30 + 12 unequal charges on the sphere S² with the Coulomb repulsion 1/r

42 classical particles lie on the unit sphere in ℝ³: 30 of kind A with charge q = 1 and 12 of kind B with charge q = 6. A pair at chord distance r has the energy qq′ times 1/r. Enclose the lowest total energy E₀.

Bounds are rounded outwards (lower ones down, upper ones up). Unless stated otherwise, gaps come from the printed bounds.

With t = x·y = 1 − r²/2, two unit charges have f(t) = 1/(2 − 2t)^(1/2). The zonal polynomials of S² are P₁ = t, P₂ = (3t² − 1)/2, P₃ = (5t³ − 3t)/2, P₄ = (35t⁴ − 30t² + 3)/8, … By the addition theorem, Σ_ij z_i z_j P_k(t_ij) ≥ 0 for any weights z.

First take z = q. Then any h = Σ c_k P_k ≤ f with c₁, c₂, … ≥ 0 gives E₀ ≥ [10404c₀ − 462h(1)]/2, as Σq = 102 and Σq² = 462. That is the Delsarte–Yudin problem for M = 1734/77 ≈ 22.519 equal particles. If their low multipoles vanished, a particle's partners would have Σ t^j = M⟨t^j⟩ − 1, with the uniform average ⟨t^j⟩, that is −1, 6.5065, −1, 3.5039, −1, 2.2171, … The best h of degree m touches f at the nodes t of their Gauss or Radau rule, with weights w, and proves 231 Σ w f. The table skips some m, and uses the unrounded t and w.
m | t (w) | f(t) | lower bound
1 | −0.046 (21.52) | 0.6912 | 3436
2 | −1 (5.34), 0.268 (16.18) | 0.5000, 0.8267 | 3706
3 | −0.602 (10.61), 0.494 (10.91) | 0.5587, 0.9940 | 3874
4 | −1 (2.33), −0.338 (10.79), 0.592 (8.4) | 0.5000, 0.6114, 1.107 | 3941
5 | −0.795 (5.7), −0.085 (9.26), 0.658 (6.56) | 0.5278, 0.6789, 1.209 | 3978.9
7 | −0.904 (2.76), −0.506 (6.02), 0.104 (7.27), 0.693 (5.47) | 0.5124, 0.5761, 0.7472, 1.276 | 3993.9

A single h touches f at the same t for all pairs, whatever their charges. Instead give pairs of the kinds a and b their own h_ab = c_ab + Σ G_k[a, b] P_k ≤ f. If the matrices G_k are positive semidefinite, each multipole term T_k = ½ Σ_ij q_i q_j G_k[a_i, a_j] P_k(t_ij) is nonnegative, and E is a constant plus Σ_pairs qq′(f − h_ab) + Σ T_k. A certificate of degree 4, checked in interval arithmetic, is
h_AA = 0.8509 + 0.64 P₁ + 0.431 P₂ + 0.28 P₃ + 0.138 P₄
h_AB = 0.8499 + 0.595 P₁ + 0.369 P₂ + 0.203 P₃ + 0.078 P₄
h_BB = 0.8406 + 0.554 P₁ + 0.317 P₂ + 0.149 P₃ + 0.045 P₄
The G_k pass an exact positivity test, with determinants 0.00054, 0.00047, 0.00051, 0.00013. The constant is qq′c_ab for each pair, less ½q² Σ_k G_k[a, a] for each particle:
E₀ ≥ 435 × 0.8509 + 2160 × 0.8499 + 2376 × 0.8406 − 15 × 1.489 − 216 × 1.065 = 3950.8161.

Semidefinite programs give the best certificates. The middle columns are the dual optimum's nearest shell with at least 0.05 partners, as t (partners), and are uncertified.
degree | A around A | A around B | B around B | lower bound | seconds
1 | 0.025 (29) | −0.026 (30) | −0.078 (11) | 3437 | 0.05
2 | 0.365 (23.08) | 0.297 (21.93) | 0.222 (8.41) | 3709 | 0.1
4 | 0.721 (14.4) | 0.627 (9.88) | 0.518 (4.89) | 3952.7 | 0.2
7 | 0.874 (7.08) | 0.743 (5.96) | 0.579 (3.89) | 4027.1 | 0.3
11 | 0.913 (2.31) | 0.785 (7.17) | 0.575 (2.38) | 4040.79 | 0.4
18 | 0.913 (1.86) | 0.796 (6.89) | 0.59 (1.59) | 4042.91 | 0.8
24 | 0.913 (1.85) | 0.796 (6.89) | 0.59 (1.59) | 4042.92 | 1.1

The best of 800 numerical descents (point group C1) has its nearest pairs in these ranges (up to four in a row).
pairs | t (partners) | energy of all such pairs
A around A | 0.93 to 0.9 (2.27), 0.79 to −1 (26.73) | 382.54
A around B | 0.82 to 0.73 (6.08), 0.59 to 0.43 (3.83), 0.29 to −0.41 (12.67), −0.49 to −1 (7.42) | 1875.45
B around B | 0.62 to 0.57 (2.17), 0.36 to 0.28 (2.33), −0.04 to −0.13 (1.83), −0.25 to −0.31 (0.83) | 1786.10
So 4042.92 ≤ E₀ ≤ 4044.09. Relative to the correlation energy (the 926.9 saved over random positions), the gap is 5.4% with a single h of degree 7, and with matrices 65% at degree 1, 36% at 2, 9.9% at 4, 1.8% at 7, 0.36% at 11, 0.13% at 18 and 0.13% at 24.

From unrounded values, the last gap comes from f − h on AB pairs (19%), T₃ (13%), T₇ (11%), f − h on AA pairs (9%) and other terms, each no larger (48% in all). In the degree-24 certificate, the top eigenvectors of G₁, G₂, …, times the charges, weight a B 5.22, 4.54, 3.77, 2.94, 2.09, 1.25, 0.46, −0.25 times as much as an A, against the charge ratio 6.